Temple–Kato bounds from the top down for a quadratic-plus-quartic potential on the half-line

(a) A particle on the half-line x > 0, with ψ(0) = 0, has H = −d²/dx² + V with V = x⁴/2 + 2x² (ħ²/2m = 1). E₀ < E₁ < … are its levels. Starting from a crude lower bound on E₂, enclose E₁ and then E₀.
(b) As in (a), with V = x⁴ + 2x².

Bounds are rounded outwards (lower ones down, upper ones up), and energy variances are rounded up. Gaps and percentages come from the rounded numbers as printed.

(a) Writing ψ = xf(x) makes f a radial function in 3 dimensions, with ∇²f = f″ + 2f′/x and weight x².

The harmonic potential V₀ = 4x² has levels eₙ = 2(4n + 3). Since
  V − V₀ + 2 = x⁴/2 − 2x² + 2 = (1/2)(x² − 2)² ≥ 0
min–max gives E₂ ≥ 22 − 2 = 20.

Write η for a state's mean energy and σ² for its variance. For χ = (x² − 3/4)φ with φ = e^(−x²), (H − 13)χ = (x⁶/2 − 19x⁴/8 + 5x²/2 − 3/4)φ. Averaging over the normalized φ², ⟨xⁿ⁺²⟩/⟨xⁿ⟩ = (n + 3)/4, so ⟨x²⟩ = 3/4, ⟨x⁴⟩ = 15/16, ⟨x⁶⟩ = 105/64, ⟨x⁸⟩ = 945/256, ⟨x¹⁰⟩ = 10395/1024 and ⟨x¹²⟩ = 135135/4096. Then
  ‖χ‖² = ⟨x⁴ − 3x²/2 + 9/16⟩ = 15/16 − 9/8 + 9/16 = 3/8
  (χ, (H − 13)χ) = ⟨x⁸/2 − 11x⁶/4 + 137x⁴/32 − 21x²/8 + 9/16⟩ = 945/512 − 1155/256 + 2055/512 − 63/32 + 9/16 = −15/256
  ‖(H − 13)χ‖² = ⟨x¹²/4 − 19x¹⁰/8 + 521x⁸/64 − 101x⁶/8 + 157x⁴/16 − 15x²/4 + 9/16⟩ = 135135/16384 − 197505/8192 + 492345/16384 − 10605/512 + 2355/256 − 45/16 + 9/16 = 3483/8192
so η₁ = 13 + (−15/256)/(3/8) = 411/32 and σ₁² = (3483/8192)/(3/8) − (5/32)² = 71/64. As (H − E₁)(H − 20) ≥ 0, E₁ ≥ 411/32 − (71/64)/(20 − 411/32) = 92983/7328 > 12.6887.

Now E₁ ≥ 25/2 serves in Temple's inequality for the lowest level. For f = φ = e^(−9x²/10), (H − 27/5)f = (x⁴/2 − 31x²/25)φ. Averaging over the normalized φ², ⟨xⁿ⁺²⟩/⟨xⁿ⟩ = 5(n + 3)/18, so ⟨x²⟩ = 5/6, ⟨x⁴⟩ = 125/108, ⟨x⁶⟩ = 4375/1944 and ⟨x⁸⟩ = 21875/3888. Then
  (f, (H − 27/5)f) = ⟨x⁴/2 − 31x²/25⟩ = 125/216 − 31/30 = −491/1080
  ‖(H − 27/5)f‖² = ⟨x⁸/4 − 31x⁶/25 + 961x⁴/625⟩ = 21875/15552 − 5425/1944 + 961/540 = 10253/25920
so η = 27/5 − 491/1080 = 5341/1080 and σ² = 10253/25920 − (491/1080)² < 0.189. Thus E₀ ≥ 5341/1080 − 0.189/(25/2 − 5341/1080) > 4.9203.

Since E₀ ≤ 5341/1080, also (H − 5341/1080)(H − E₁) ≥ 0, and χ gives Kato's E₁ ≤ 411/32 + (71/64)/(411/32 − 5341/1080) < 12.9843.

So 4.9203 ≤ E₀ ≤ 4.9454, a gap of 0.51% of the zero-point energy. Numerically (uncertified) E₀ ≈ 4.93460. On the same scale the lower bound misses it by 0.29%, and the upper by 0.22%. The interval 12.6887 ≤ E₁ ≤ 12.9843, around the numerical 12.82513, is 3.7% of the numerical spacing.

(b) The harmonic potential V₀ = 25x²/4 has levels eₙ = (5/2)(4n + 3). Since
  V − V₀ + 289/64 = x⁴ − 17x²/4 + 289/64 = (x² − 17/8)² ≥ 0
min–max gives E₂ ≥ 55/2 − 289/64 = 1471/64 > 45/2.

For χ = (x² − 2/3)φ with φ = e^(−5x²/4), (H − 15)χ = (x⁶ − 59x⁴/12 + 16x²/3 − 1)φ. Averaging over the normalized φ², ⟨xⁿ⁺²⟩/⟨xⁿ⟩ = (n + 3)/5, so ⟨x²⟩ = 3/5, ⟨x⁴⟩ = 3/5, ⟨x⁶⟩ = 21/25, ⟨x⁸⟩ = 189/125, ⟨x¹⁰⟩ = 2079/625 and ⟨x¹²⟩ = 27027/3125. Then
  ‖χ‖² = ⟨x⁴ − 4x²/3 + 4/9⟩ = 3/5 − 4/5 + 4/9 = 11/45
  (χ, (H − 15)χ) = ⟨x⁸ − 67x⁶/12 + 155x⁴/18 − 41x²/9 + 2/3⟩ = 189/125 − 469/100 + 31/6 − 41/15 + 2/3 = −39/500
  ‖(H − 15)χ‖² = ⟨x¹² − 59x¹⁰/6 + 5017x⁸/144 − 490x⁶/9 + 689x⁴/18 − 32x²/3 + 1⟩ = 27027/3125 − 40887/1250 + 105357/2000 − 686/15 + 689/30 − 32/5 + 1 = 67631/150000
so η₁ = 15 + (−39/500)/(11/45) = 16149/1100 and σ₁² = (67631/150000)/(11/45) − (351/1100)² < 1.75. As (H − E₁)(H − 45/2) ≥ 0, E₁ ≥ 16149/1100 − 1.75/(45/2 − 16149/1100) > 14.457.

Now E₁ ≥ 43/3 serves in Temple's inequality for the lowest level. For f = φ = e^(−9x²/8), (H − 27/4)f = (x⁴ − 49x²/16)φ. Averaging over the normalized φ², ⟨xⁿ⁺²⟩/⟨xⁿ⟩ = 2(n + 3)/9, so ⟨x²⟩ = 2/3, ⟨x⁴⟩ = 20/27, ⟨x⁶⟩ = 280/243 and ⟨x⁸⟩ = 560/243. Then
  (f, (H − 27/4)f) = ⟨x⁴ − 49x²/16⟩ = 20/27 − 49/24 = −281/216
  ‖(H − 27/4)f‖² = ⟨x⁸ − 49x⁶/8 + 2401x⁴/256⟩ = 560/243 − 1715/243 + 12005/1728 = 11375/5184
so η = 27/4 − 281/216 = 1177/216 and σ² = 11375/5184 − (281/216)² < 0.502. Thus E₀ ≥ 1177/216 − 0.502/(43/3 − 1177/216) > 5.392.

Since E₀ ≤ 1177/216, also (H − 1177/216)(H − E₁) ≥ 0, and χ gives Kato's E₁ ≤ 16149/1100 + 1.75/(16149/1100 − 1177/216) < 14.871.

So 5.392 ≤ E₀ ≤ 5.450, a gap of 1.1% of the zero-point energy. Numerically (uncertified) E₀ ≈ 5.4098. On the same scale the lower bound misses it by 0.33%, and the upper by 0.74%. The interval 14.457 ≤ E₁ ≤ 14.871, around the numerical 14.5826, is 4.5% of the numerical spacing.